# A lower bound from local energies: one C–C σ bond and one C–O π bond of methylglyoxal with its C1–C2 bond stretched to 2.10 Å

Methylglyoxal (C₃H₄O₂, SMILES CC(=O)C=O, with its heavy atoms numbered from the left), with its C1–C2 bond stretched from 1.49 to 2.10 Å. Bond lengths in Å: C2–O3 1.20. We keep 4 electrons in 4 atom-centred combinations of RHF/6-31G* orbitals, and freeze the other 34. They are 1 = p(C2), 2 = p(O3), 3 = sp(C1→C2), 4 = sp(C2→C1). Only the Coulomb integrals (pp|qq) and the larger exchange integrals (pq|pq) are kept, and the mean field of the others is included in h.

H = Σ h_pq E_pq + ½ Σ (pq|rs) (E_pq E_rs − δ_qr E_ps), where E_pq = a†_p↑ a_q↑ + a†_p↓ a_q↓. It is defined by these rounded integrals, in units of 5 millihartree, with h_pq = h_qp and (pq|rs) = (qp|rs) = (rs|pq). Any others are zero.
h11 = −326, h22 = −336, h33 = −254, h44 = −351, h12 = −36, h34 = −40
(11|11) = 128, (11|22) = 76, (11|33) = 57, (11|44) = 116, (22|22) = 162, (22|33) = 43, (22|44) = 69, (33|33) = 124, (33|44) = 73, (44|44) = 144
(14|14) = 12

Proved bounds are rounded outwards, and the gaps between them come from the printed numbers. Means, estimates and other approximate numbers below are rounded one at a time, so a list of them can miss its exact total in the last digit, and one that shows as zero may just be small. The bounds and gains that are used to compare choices come from unrounded coefficients, so a proof with rounded ones can differ from them. Choices that are combined are tuned again together, so their gains do not simply add.

The aim is to bound the lowest energy E with two up and two down electrons from below, using only a guess at the sizes of the ground state's amplitudes.

## A trial state

For an upper bound use a Gutzwiller state ψ. Start from the determinant with these molecular orbitals, given as unnormalized combinations of orbitals 1 to 4:
two electrons in each of (13, 20, 0, 0) and (0, 0, 9, 10)
Expand it in occupations of the original orbitals, and multiply each term by g_p for every doubly occupied p, with g = (0.65, 0.65, 0.7, 0.7).
Let z1 be the number of electrons in orbital 1 minus one, m1 its up electrons minus its down electrons, and so on. Summing exactly over the determinants of ψ gives, after rounding,
⟨z⟩ ≈ (−0.26, 0.26, −0.07, 0.07)
⟨z²⟩ ≈ (0.37, 0.37, 0.33, 0.33)
The off-diagonal elements of h contribute −139.48 to its energy and the rest of H −806.50, both rounded up, so E ≤ −945.98.

## One square for each pair of determinants

Choose any positive number u_I for each determinant I. If H connects I and J by the element t, take the vector v = u_J |I⟩ ± u_I |J⟩, with the sign of t. The nonnegative operator |t| v v†/(u_I u_J) has that same element, and has |t| u_J/u_I and |t| u_I/u_J on its diagonal. Subtracting one of these for every such pair leaves a diagonal operator, with the values
e_I = H_II − Σ_J |H_IJ| u_J/u_I, summed over J ≠ I.
So E is at least the lowest of these local energies, which is Barta's inequality. The off-diagonal elements of H are the h_pq, for an electron that moves between p and q, and the exchange integrals (pq|pq), for two opposite spins that change places or a pair that moves. Measure the local energies from −845, the lowest H_II, and write a determinant by what each orbital holds.

Taking every u = 1 gives Gershgorin's bound.

The lowest local energies are those of these determinants, and of any with the same sum:
|↑↓↓↑⟩: 0 − 2·40 − 2·36 = −152
|↑↓↑↓⟩: 12 − 2·40 − 2·36 − 12 = −152
|02↑↓⟩: 27 − 2·40 − 2·36 = −125
So E ≥ −845 − 152 = −997. The mean local energy, weighted by u², is about −31.50.
That mean is the energy of u itself when the signs are ignored, so no choice of u can give a bound above it.

## Improving the guess

Raising u for a determinant raises its own local energy and lowers its neighbours'. So u should grow where the local energy is lowest. Take u to be a product of factors g^f, like a Jastrow factor, where each f is a simple function of the occupations. These are the families to try:
- each orbital's charge: z1, z2, z3, z4
- Gutzwiller factors: z1², z2², z3², z4²
- spins across the strong hops: m1 m2, m3 m4
- charges across the strong hops: z1 z2, z3 z4
- both ends of a strong hop charged: z1² z2², z3² z4²
- other pairs of charges: z1 z3, z1 z4, z2 z3, z2 z4
- other coupled spins: m1 m4
A family is promising if it accounts for much of the variation in the local energy. So each round shows the share of its variance, weighted by u², that a least-squares fit gains from the family. But the bound depends only on the lowest local energies, so a family helps only if it tells those determinants from their neighbours. The last column is the lowest local energy with that family added, when all the g are tuned to make it highest (computed, not proved). We take the best by that column, for up to four rounds. After each choice we tune the g with a preference for values near 1, round them, and then adjust them in steps of 0.01 to raise the bound. That preference, as well as the rounding, can leave the bound below the value in the table.

## Round 1

| family | share of the variance | lowest local energy |
| --- | --- | --- |
| each orbital's charge | 18% | −152.0 |
| Gutzwiller factors | 32% | −132.9 |
| spins across the strong hops | 38% | −132.9 |
| charges across the strong hops | 18% | −135.9 |
| both ends of a strong hop charged | 3% | −132.9 |
| other pairs of charges | 59% | −152.0 |
| other coupled spins | 4% | −152.0 |

Take spins across the strong hops. Tuning, rounding and adjusting the g gives
u = 0.88^(m1 m2) · 0.87^(m3 m4)

The lowest local energies are those of these determinants, and of any with the same sum, where the ratios are shown rounded:
|↑↓↓↑⟩: 0 − 80·0.87 − 72·0.88 ≈ −132.96
|↑↓↑↓⟩: 12 − 80·0.870 − 72·0.880 − 12·0.586 ≈ −127.99
|0202⟩: 53 − 80·1.1494 − 72·1.1364 − 12·1.0000 ≈ −132.77
So E ≥ −845 − 132.96 = −977.96. The mean local energy, weighted by u², is about −42.66.

## Round 2

| family | share of the variance | lowest local energy |
| --- | --- | --- |
| each orbital's charge | 18% | −115.8 |
| Gutzwiller factors | 12% | −132.9 |
| charges across the strong hops | 16% | −128.6 |
| both ends of a strong hop charged | 1% | −132.9 |
| other pairs of charges | 39% | −116.2 |
| other coupled spins | 0% | −131.5 |

Take each orbital's charge. Tuning, rounding and adjusting the g gives
u = 0.74^(m1 m2) · 0.74^(m3 m4) · 0.88^(z1) · 1.13^(z2) · 0.89^(z3) · 1.12^(z4)

The lowest local energies are those of these determinants, and of any with the same sum, where the ratios are shown rounded:
|↑↓↓↑⟩: 0 − 40·0.93124 − 36·0.95023 − 40·0.58804 − 36·0.57628 ≈ −115.73
|0202⟩: 53 − 80·1.07384 − 72·1.05238 − 12·0.61735 ≈ −116.09
|↑↓20⟩: 75 − 80·1.7006 − 36·0.9502 − 36·0.5763 ≈ −116.00
So E ≥ −845 − 116.09 = −961.09. The mean local energy, weighted by u², is about −62.20.

## Round 3

| family | share of the variance | lowest local energy |
| --- | --- | --- |
| Gutzwiller factors | 6% | −115.8 |
| charges across the strong hops | 29% | −113.3 |
| both ends of a strong hop charged | 1% | −115.8 |
| other pairs of charges | 46% | −105.7 |
| other coupled spins | 1% | −113.3 |

Take other pairs of charges. Tuning, rounding and adjusting the g gives
u = 0.64^(m1 m2) · 0.7^(m3 m4) · 0.74^(z1) · 1.1^(z2) · 1.05^(z3) · 1.16^(z4) · 1.49^(z1 z3) · 1.4^(z1 z4) · 1.4^(z2 z3) · 1.49^(z2 z4)

The lowest local energies are those of these determinants, and of any with the same sum, where the ratios are shown rounded:
|↑↓↓↑⟩: 0 − 36·0.951 − 40·0.773 − 40·0.634 − 36·0.431 ≈ −106.03
|02↑↓⟩: 27 − 72·1.0511 − 40·0.8760 − 40·0.5594 ≈ −106.10
|0202⟩: 53 − 80·1.14161 − 72·0.92799 − 12·0.08257 ≈ −106.13
So E ≥ −845 − 106.14 = −951.14. The mean local energy, weighted by u², is about −85.74.

## Round 4

| family | share of the variance | lowest local energy |
| --- | --- | --- |
| Gutzwiller factors | 2% | −105.7 |
| charges across the strong hops | 2% | −105.7 |
| both ends of a strong hop charged | 3% | −105.7 |
| other coupled spins | 1% | −102.7 |

Take other coupled spins. Tuning, rounding and adjusting the g gives
u = 0.66^(m1 m2) · 0.7^(m3 m4) · 0.75^(z1) · 1.13^(z2) · 1.04^(z3) · 1.15^(z4) · 1.5^(z1 z3) · 1.41^(z1 z4) · 1.41^(z2 z3) · 1.5^(z2 z4) · 1.04^(m1 m4)

The lowest local energies are those of these determinants, and of any with the same sum, where the ratios are shown rounded:
|↑↓↓↑⟩: 0 − 36·0.95615 − 40·0.74427 − 40·0.60870 − 36·0.42120 ≈ −103.70
|02↑↓⟩: 27 − 36·1.0459 − 40·0.8760 − 36·0.9670 − 40·0.5594 ≈ −102.88
|0202⟩: 53 − 80·1.1415 − 72·0.8886 − 12·0.0840 ≈ −103.31
So E ≥ −845 − 103.71 = −948.71. The mean local energy, weighted by u², is about −86.34.

## Where the slack is

The bound is about 2.73 below the upper bound. In ψ the squares account for 1.08 of that, and local energies above the lowest for 1.64. Rounding accounts for the remaining 0.01. A perfect u would give about −946.78 (computed, not proved), which is the lowest energy if every off-diagonal element of H is made negative. That is E itself, to these digits, so the fermions' signs cost nothing here.

## Result

So −948.71 ≤ E ≤ −945.98 is proved for this Hamiltonian. The window is 2.73 wide (about 14 millihartree). Diagonalizing in floating point gives E ≈ −946.78, which isn't part of the proof.